Two-sided Dirac bounds for a muon bound to a Gaussian Au nucleus

In the continuum in three dimensions (ħ = c = 1, unit mass), the radial Dirac equations are G′ + κG/r = (1 + E − V)F and F′ − κF/r = (1 − E + V)G, with V = −0.577 erf(0.42r)/r. This models a fixed nucleus with Z = 79, with rounded parameters and no other forces, and mc² is taken as 105.7 MeV. Bound the lowest level above −1 for κ = −1 (1s1/2), κ = −2 (2p3/2) and κ = 1 (2p1/2). Errors are relative to the binding energy 1 − E.

Bounds are rounded outwards (lower ones down, upper ones up). Errors come from the printed numbers.

Eliminating F shows that Q = ∫[(G′ + κG/r)²/(1 + E − V) + (1 − E + V)G²] dr vanishes on an eigenfunction. Its denominator is positive for E > −1, as V ≤ 0. Completing the square with any guess y(r) for −F/G gives Q ≥ ∫(1 + y²)(L − E)G² dr, where L = V + (1 − y² + y′ − 2κy/r)/(1 + y²). So E ≥ inf L. Since Q falls as E rises, any G with Q < 0 at a trial energy under 1 puts a level below it (Talman's minimax). Averages are taken in G². From a simple start, and with coefficients from convex optimization, each step adds the term that does best and can be rounded and proved in interval arithmetic, with near ties going to the shorter formula. A few of the others, picked by rank, are compared with it, using unrounded and uncertified optima. The tables give L at a few radii, the lower bound's error, and the time to round and prove it. Errors are measured from the middle of a validated node count's interval.

Take κ = −1 (1s1/2). As V ≥ −0.577/r, E ≥ √(1 − 0.577²) ≥ 0.8167 (90%).
1. With y = 0.17, L = V + (0.9711 + 0.34/r)/1.0289 ≥ 0.8756, tightest at r ≈ 2.8.
2. Adding r e^(−r) removes 83% of the error. That gain would be 97% as large with r/(1 + r²) and 35% with r/(0.5 + r). With y = 0.186 − 0.257r e^(−r), y′ + 2y/r = 0.372/r + 0.257(r − 3)e^(−r) and L ≥ 0.8988, tightest at r ≈ 1.4 and 4.2.
3. Adding 1/(2 + r) removes 68% of the error. That gain would be 94% as large with r/(1 + r) and 38% with r/√(0.25 + r²). With y = 0.227 − 0.16r e^(−r) − 0.295/(2 + r), y′ + 2y/r = 0.454/r + 0.16(r − 3)e^(−r) − 0.295(4 + r)/(r(2 + r)²) and L ≥ 0.9019, tightest at r ≈ 1.2, 4.2 and ∞.
4. Adding r e^(−0.2r) removes 58% of the error. That gain would be 99% as large with e^(−0.05r) and 45% with 1/(0.5 + r). With y = 0.226 − 0.1r e^(−r) − 0.412/(2 + r) + 0.0085r e^(−0.2r), y′ + 2y/r = 0.452/r + 0.1(r − 3)e^(−r) − 0.412(4 + r)/(r(2 + r)²) + 0.0017(15 − r)e^(−0.2r) and L ≥ 0.90276, tightest at r ≈ 0.81, 3.9 and ∞.
A node count gives 0.90338805 < E < 0.90338806.
step | L(0.8) | L(2.2) | L(4) | L(6.6) | L(10) | error | time
1 | 1.0934 | 0.8819 | 0.8847 | 0.9065 | 0.9192 | 29% | 20 ms
2 | 0.9282 | 0.9020 | 0.8990 | 0.9030 | 0.9115 | 4.7% | 70 ms
3 | 0.9111 | 0.9036 | 0.9019 | 0.9029 | 0.9045 | 1.5% | 0.2 s
4 | 0.90277 | 0.90441 | 0.90277 | 0.90292 | 0.90375 | 0.65% | 0.3 s
G = r e^(−0.32r) has ⟨V⟩ ≈ −0.143798 and ⟨0.32²/(1.9062 − V)⟩ ≈ 0.049993, whose sum is below −0.0938, so E ≤ 0.9062 (2.9%). G = r e^(−0.418√(r² + 9)) has ⟨V⟩ ≈ −0.148093002 and ⟨(0.418r/√(9 + r²))²/(1.9033946 − V)⟩ ≈ 0.051487592, whose sum is below −0.0966054, so E ≤ 0.9033946 (0.0068%). The Schrödinger equation gives about 0.904105, rest mass included, which these bounds exclude even without the node count.

Take κ = −2 (2p3/2). As V ≥ −0.577/r, E ≥ √(1 − (0.577/2)²) ≥ 0.9574 (5.1%).
1. With y = 0.147, L = V + (0.978391 + 0.588/r)/1.021609 ≥ 0.9574, tightest at r ≈ 6.4.
2. Adding e^(−0.5r) removes 75% of the error. That gain would be 83% as large with r/√(4 + r²). With y = 0.1421 − 0.12e^(−0.5r), y′ + 4y/r = 0.5684/r + 0.06(r − 8)e^(−0.5r)/r and L ≥ 0.95894, tightest at r ≈ 3.9 and 11.
3. Adding r e^(−r) removes 38% of the error. That gain would be 30% as large with r/√(25 + r²). With y = 0.14 − 0.09e^(−0.5r) − 0.07r e^(−r), y′ + 4y/r = 0.56/r + 0.045(r − 8)e^(−0.5r)/r + 0.07(r − 5)e^(−r) and L ≥ 0.95914, tightest at r ≈ 3.5 and 8.7.
A node count gives 0.95946256 < E < 0.95946257.
step | L(2) | L(5.1) | L(8.4) | L(13) | L(20) | error | time
1 | 1.0247 | 0.9577 | 0.9575 | 0.9576 | 0.9576 | 5.1% | 20 ms
2 | 0.97616 | 0.95942 | 0.95910 | 0.95902 | 0.95943 | 1.3% | 70 ms
3 | 0.96427 | 0.95953 | 0.95915 | 0.95952 | 0.96017 | 0.80% | 90 ms
G = r² e^(−0.27r) has ⟨V⟩ ≈ −0.0762277 and ⟨0.27²/(1.9596 − V)⟩ ≈ 0.0358204, whose sum is below −0.0404, so E ≤ 0.9596 (0.34%). G = r² e^(−0.287√(r² + 4)) has ⟨V⟩ ≈ −0.077834012 and ⟨(0.287r/√(4 + r²))²/(1.9594684 − V)⟩ ≈ 0.037302365, whose sum is below −0.0405316, so E ≤ 0.9594684 (0.014%).

Take κ = 1 (2p1/2).
1. With y = −1.346/r + 0.135, y′ − 2y/r = 4.038/r² − 0.27/r and L ≥ 0.9546, tightest at r ≈ 6.3.
2. Adding r/(0.25 + r²) removes 82% of the error. That gain would be 96% as large with e^(−0.5r). With y = −1.3/r + 0.146 − 0.178r/(0.25 + r²), y′ − 2y/r = 3.9/r² − 0.292/r + 0.712(1 + 12r²)/(1 + 4r²)² and L ≥ 0.95725, tightest at r ≈ 4.3 and 15.
3. Adding r e^(−r) removes 72% of the error. That gain would be 73% as large with r/√(4 + r²). With y = −1.14/r + 0.143 − 0.3277r/(0.25 + r²) − 0.0618r e^(−r), y′ − 2y/r = 3.42/r² − 0.286/r + 1.3108(1 + 12r²)/(1 + 4r²)² + 0.0618(1 + r)e^(−r) and L ≥ 0.95767, tightest at r ≈ 3.7 and 8.8.
A node count gives 0.9578300 < E < 0.9578301.
step | L(2) | L(4.7) | L(8) | L(12) | L(20) | error | time
1 | 1.0085 | 0.9556 | 0.9550 | 0.9564 | 0.9586 | 7.7% | 70 ms
2 | 0.97159 | 0.95730 | 0.95757 | 0.95732 | 0.95731 | 1.4% | 0.2 s
3 | 0.95920 | 0.95781 | 0.95769 | 0.95778 | 0.95822 | 0.38% | 0.3 s
G = r² e^(−0.29r) has ⟨V⟩ ≈ −0.0814885 and ⟨(3/r − 0.29)²/(1.95797 − V)⟩ ≈ 0.0394518, whose sum is below −0.04203, so E ≤ 0.95797 (0.33%). G = r^2.17 e^(−0.311r) has ⟨V⟩ ≈ −0.08087872 and ⟨(3.17/r − 0.311)²/(1.957851 − V)⟩ ≈ 0.03872969, whose sum is below −0.042149, so E ≤ 0.957851 (0.050%).

Without the node counts, the best bounds above put E(−2) − E(−1) between 5.89 and 6.00 MeV, and E(1) − E(−2) between −0.191 and −0.136 MeV, which fixes the sign of this spin–orbit splitting.